The transverse-field Ising model on a polyhedron of 14 triangles and 2 quadrilaterals, at Γ = 1

With Pauli matrices on 11 sites, H = C − Γ Σ Xᵢ and C = Σ J ZᵢZⱼ over 25 bonds:
J = 1 on the path 1–2–…–11, 1–4, 1–6, 1–8, 2–4, 2–8, 3–5, 3–8, 4–6, 5–9, 5–10, 6–10, 7–10, 7–11, 8–11, 9–11
Bound the lowest energy E₀.

Bounds are rounded outwards (lower ones down, upper ones up), and the values g(b) are rounded down before they are summed. Errors come from the printed bounds.

C is least, −11, in 2 configurations, such as {1,3,4,7,9,10} down, which frustrates 1–4, 2–8, 3–4, 5–6, 7–10, 8–11, 9–10. So −11 − 11×1 = −22 ≤ E₀ ≤ −11. Give each site half of its bonds' energy, of size at most ½Σ|J|. Xᵢ anticommutes with that, so E₀ ≥ −6×√(1² + 2²) − 4×√(1² + 2.5²) − √(1² + 3²) ≥ −27.350. That ignores frustration. Sharing out only 0.2C, and bounding the rest by C's minimum, E₀ ≥ −0.8×11 − 6×√(1² + 0.4²) − 4×√(1² + 0.5²) − √(1² + 0.6²) ≥ −20.901.

No off-diagonal element is positive, so E₀ ≥ min Hψ/ψ over configurations, for any ψ > 0 (Barta). Take ψ = r^(C/2) with r = 0.747. If flipping site i raises C by 2bᵢ, then Hψ/ψ = Σ g(bᵢ) with g(b) = −b/2 − 0.747ᵇ, which is at least −3.174 at b = 6, −2.733 at 5, −2.312 at 4, −1.917 at 3, −1.559 at 2, −1.247 at 1, −1 at 0, −0.839 at −1, −0.793 at −2, −0.9 at −3, −1.212 at −4, −1.8 at −5, −2.756 at −6. The worst configuration at each value of C:
C | configurations | down spins of the worst | Hψ/ψ
−11 | 2 | {1,3,4,7,9,10} | 2g(3) + 7g(2) + 2g(1) ≥ −17.241
−9 | 44 | {4,5,8,10} | g(6) + 2g(3) + 2g(2) + 2g(1) + 4g(0) ≥ −16.62
−7 | 178 | {4,8,10} | g(6) + 2g(5) + 6g(0) + 2g(−1) ≥ −16.318
−5 | 212 | {1,3,4,5,7,9,10} | g(5) + 5g(2) + 2g(0) + 2g(−1) + g(−3) ≥ −15.106
−3 | 326 | {4,5,8} | g(6) + 2g(3) + g(2) + 3g(0) + g(−1) + 2g(−2) + g(−3) ≥ −14.892
−1 | 384 | {2,5,8} | g(5) + g(4) + 2g(2) + 2g(0) + g(−1) + 2g(−2) + 2g(−3) ≥ −14.388
1 | 236 | {1,3,7} | 3g(4) + 2g(0) + 2g(−1) + g(−2) + 2g(−3) + g(−4) ≥ −14.419
3 | 264 | {4,8} | g(6) + g(5) + 3g(0) + 3g(−2) + 2g(−3) + g(−5) ≥ −14.886
5 | 174 | {4,10} | 2g(5) + 2g(−1) + 6g(−2) + g(−6) ≥ −14.658
7 | 76 | {2,5} | g(5) + g(4) + g(0) + g(−1) + 2g(−2) + 2g(−3) + 3g(−4) ≥ −13.906
9 | 84 | {2,8} | g(4) + g(2) + 2g(0) + 3g(−2) + g(−3) + 3g(−5) ≥ −14.55
11 | 36 | {2,4} | g(3) + g(2) + 2g(0) + 2g(−3) + 4g(−4) + g(−5) ≥ −13.924
13 | 10 | {8} | g(6) + 6g(−2) + 4g(−5) ≥ −15.132
15 | 8 | {4} | g(5) + 3g(−2) + 2g(−3) + 3g(−4) + g(−5) + g(−6) ≥ −15.104
17 | 12 | {2} | g(4) + 2g(−2) + g(−3) + 4g(−4) + 3g(−5) ≥ −15.046
25 | 2 | {} | 6g(−4) + 4g(−5) + g(−6) ≥ −17.228
So Barta's bound is E₀ ≥ −17.241.

The eigenvector certifies −14.95364 ≤ E₀ ≤ −14.95363. It has mean X ≈ 0.75, and weight ≈ 0.053 on the 2 minima of C. Optimized Barta and Rayleigh bounds, with sizes counted after symmetry, and errors from that upper end relative to the 3.95363 that it gains below −11:
  log ψ ∝ C (1 parameter): −17.234 (58%) and −14.756 (5.0%)
  a weight per bond (8 parameters): −16.475 (38%) and −14.813 (3.6%)
  + ZᵢZⱼ at distance 2 (19 parameters, 0.1 s): −15.554 (15%) and −14.929 (0.62%)
  + all ZᵢZⱼ (20 parameters): −15.480 (13%) and −14.933 (0.52%)
  + any function of each bᵢ (34 parameters, 0.2 s): −15.172 (5.5%) and −14.9480 (0.14%)
Minimizing ⟨H⟩ subject only to ⟨O†O⟩ ≥ 0 needs no enumeration. It gives −15.689 (19%; 65 moments) with O spanned by 1 and single Paulis, −15.689 (19%; 181 moments) with bond ZZ too and −15.042 (2.2%; 1426 moments, 2 s) with all bond strings.

The two simple lower bounds at other fields, each retuned, with wC shared out among the sites and the rest bounded by C's minimum:
Γ | w | anticommutation ≥ | r | Barta ≥ | E₀ ≤
0.25 | 0.05 | −13.48 | 0.574 | −11.96 | −11.19
3 | 0.65 | −40.70 | 0.8736 | −36.27 | −34.69
10 | 1 | −112.86 | 0.954 | −111.33 | −110.57